Ground state of 17 particles with the Yukawa repulsion exp(−3r)/r in a hard-walled disc

17 identical classical particles are confined to the disc ρ ≤ 1 in 2 dimensions. Each of the 136 pairs adds v = exp(−3r)/r, with r the straight-line distance. Enclose the lowest energy E₀ over all configurations.

Bounds, including the cost of any other n, are rounded outwards (lower ones down, upper ones up). Gaps come from the printed bounds.

The tangent in r² at r = 1.46 gives v ≥ 0.031656 − 0.010827r² (rounded outwards). All points lie in a ball of squared radius 1, so Σ_pairs r² ≤ 289, and E₀ ≥ 1.1. A regular 17-gon at ρ = 1 has the distances 0.367, 0.722, 1.053, 1.347, 1.596, 1.79, 1.924, 1.991. Unrounded, they give v = 0.904, 0.158, 0.0404, 0.0130, 0.00522, 0.00260, 0.00162, 0.00128, so E₀ ≤ 19.15.

The best of 600 numerical descents (one mirror line), with its particles grouped by ρ, and with distances and energies from the unrounded positions:
particles | ρ | azimuths φ (°) | nearest r | Σv within
4 | 0.411 | 62 152 242 332 | 0.581 | 1.41351
13 | 1 | 0 27 55 83 111 138 166 194 221 249 277 304 332 | 0.47 to 0.48 | 7.60661
Pairs between rows add 4.28592. The total, verified and rounded up, gives E₀ ≤ 13.3061.

Let K(x, x′) = Σ_m K_m(ρ, ρ′) cos m(φ − φ′). If each K_m is a positive semidefinite form in a few functions of ρ, then Σ_ij K, with i = j included, is a sum of squares. Subtracting it and sharing the one-body terms among the pairs gives E₀ ≥ 136 min [v − 2K(x, x′) + W(x) + W(x′)] with W = −K(x, x)/16. With functions adapted to the trial configuration above, a semidefinite program picks K at sampled positions, and the minimum is then bounded rigorously on small cells that cover all positions. Its dual, the relaxed optimum, is a pair distribution that no configuration need have. The table gives its (uncertified) particle count and mean ρ in zones cut midway between the rows above. Gaps are relative to 17a|v′(a)| = 20.8, with a = 0.476 the median nearest distance.
functions for m = 0, 1, … | relaxed optimum | lower bound | gap | seconds
3 2 1 1 | 1.02 at 0.01, 15.98 at 1 | 6.20 | 34% | 6.2
4 2 2 2 1 1 | 2.06 at 0.29, 14.94 at 1 | 10.54 | 13% | 5.7
5 4 3 3 2 2 1 1 1 1 | 4 at 0.41, 13 at 1 | 13.116 | 0.91% | 7.0
7 5 5 4 4 4 3 3 2 2 1 1 1 1 1 | 4.05 at 0.41, 12.95 at 1 | 13.2967 | 0.045% | 8.1
9 8 7 7 6 6 5 5 4 4 3 3 3 2 2 2 1 1 1 1 | 4.02 at 0.41, 12.98 at 1 | 13.2985 | 0.037% | 12

A harmonic costs nothing on a thin ring where its own sum vanishes. On the trial's largest row, the unrounded angles give Σ_ij cos m(φ − φ′) = 2×10⁻⁶, 0, 0, 0.01, 7×10⁻⁵, 0, 0, 0.0001, 0.05, 2×10⁻⁷, 0, 0.0003, 168.79, 0.0005 for m = 1 to 14. Of the best kernel's gap of 0.0076 (with shares from unrounded values), 22% is the trial's Σ_ij K, led by m = 4 (16%) and m = 9 (5%). Passing from sampled positions to whole cells loses 68%, and the rest is pairs above the minimum.

The number n of particles with ρ < 0.71875 is 4 in the trial and 4.02 in the best kernel's relaxed optimum. Once n is fixed, pairs with two, one or no particles there can have separate minima. For n = 4 a new kernel gives 6 × 0.0574255 + 52 × 0.0974736 + 78 × 0.1011014 ≥ 13.2990. One more kernel is made for n = 0 to 3 together and one for n = 5 to 17 together (41 s in all), and each n takes the best bound from any kernel, the earlier ones included:
n | E, at least
0 to 1 | 14.9239
2 | 14.4219
3 | 13.7150
4 | 13.2990
5 | 13.4916
6 | 13.8921
7 to 17 | 14.2763
Every ground state thus has n = 4, and any other n costs at least 0.18 more. In all, 13.2990 ≤ E₀ ≤ 13.3061, a gap of 0.034% against the tangent's 59%.